A Landau-level droplet of six bosons at L = 18 with Coulomb repulsion: bounds from smaller clusters

Six bosons in the plane are restricted to one Landau level, with orbitals of angular momentum 0, 1, 2, … and total angular momentum L = 18, which leaves 199 states. A pair of relative angular momentum m (even) has the energy V_m = (2m − 1)!!/(2m)!!, which is 1/r in the lowest level, scaled. Bound the least interaction energy E.

Bounds are rounded outwards (lower ones down, upper ones up), the certificate's constant down, and the first term of each S(x) up. Gaps come from the printed numbers.

The energy is Σ V_m n_m, where n_m ≥ 0 is the mean number of pairs with that m, so conditions on the n_m bound it from below. The m of the 15 pairs sum to 6/2 times the part of L that isn't in the centre of mass, so Σ m n_m ≤ 6·18/2 = 54, a mean m ≤ 18/5. The optimum, on the convex hull of V_m, is n₂ = 3 and n₄ = 12, with V₂ = 3/8 and V₄ = 35/128, so E ≥ 3·(3/8) + 12·(35/128) → 4.40.

The guiding-centre structure factor at wave number √x is a mean square. Averaged over directions, that says S(x) = 3 exp(x/2) + Σ n_m L_m(x) ≥ 0, with Laguerre's L_m. With the first term rounded up, that optimum has S(1) ≈ 4.95 + 3·(−0.500) + 12·(−0.625) ≈ −4.1. Imposing it at 19 points up to x = 5 gives 4.95, at n₀ ≈ 0.185, n₂ ≈ 10.09, n₆ ≈ 1.99 and n₈ ≈ 2.73 (rounded afterwards). The rounded certificate is V_m ≥ 0.705 − 0.0754 m + 0.117 L_m(1) + 0.178 L_m(1.2) for m = 0, 2, …, 18, so E ≥ 15·0.705 − 0.0754·54 − 0.117·4.95 − 0.178·5.47 ≥ 4.95.

Clusters give another bound. Let e_k(M) be the least energy of k particles with angular momentum M. Any k of the six have the same energy per pair as the whole, and a mean internal M ≤ 18(k − 1)/5, so the lower convex hull of e_k over all M ≤ 18 bounds that energy. Only M near the mean are listed, but the hull also takes in the others, bounded by diagonalization or by the hull for k − 1.
k = 3, mean M ≤ 36/5: for M = 3 to 12, e₃ ≥ 1.5937, 1.5937, 1.5395, 0.9897, 0.9897, 0.9259, 0.8102, 0.8102, 0.7854, 0.6984. The hull rests on M = 6 and 9, so E ≥ (15/3)·[(3/5)·0.9897 + (2/5)·0.8102] ≥ 4.58.
k = 4, mean M ≤ 54/5: for M = 6 to 15, e₄ ≥ 2.9901, 2.8753, 2.4446, 2.4446, 2.3707, 2.3125, 1.8092, 1.8092, 1.7522, 1.672. The hull rests on M = 8 and 12, so E ≥ (15/6)·[(3/10)·2.4446 + (7/10)·1.8092] ≥ 4.99.
k = 5, mean M ≤ 72/5: for M = 10 to 18, e₅ ≥ 4.5121, 4.5121, 4.048, 4.0299, 3.8939, 3.4908, 3.4728, 3.4164, 3.3452. The hull rests on M = 12 and 15, so E ≥ (15/10)·[(1/5)·4.048 + (4/5)·3.4908] ≥ 5.40.

From above, the best single configuration, in the orbitals 1⁴ 7² (exponents are occupations), has n₀, n₂, …, n₁₄ ≈ 3.71, 6.61, 0.09, 3.59, 0.59, 0.09, 0.11, 0.21 and, from all its unrounded n_m, E ≤ 7.21. Diagonalization gives 1.74, 6.35, 2.58, 2.58, 1.16, 0.43, 0.12, 0.03 and E ≤ 5.74.
bound | largest matrix | E ≥ | gap/5.74 | time
pairs | 1 | 4.40 | 23% | –
pairs and S(x) | 1 | 4.95 | 14% | 3 ms
k = 3 | 19 | 4.58 | 20% | 20 ms
k = 4 | 54 | 4.99 | 13% | 20 ms
k = 5 | 141 | 5.40 | 5.9% | 30 ms

For L = 15 to 20, the best of these methods, rerun at each L, put E in [6.07, 6.26], [5.84, 6.17], [5.62, 6.07], [5.40, 5.74], [5.21, 5.73], [5.03, 5.28].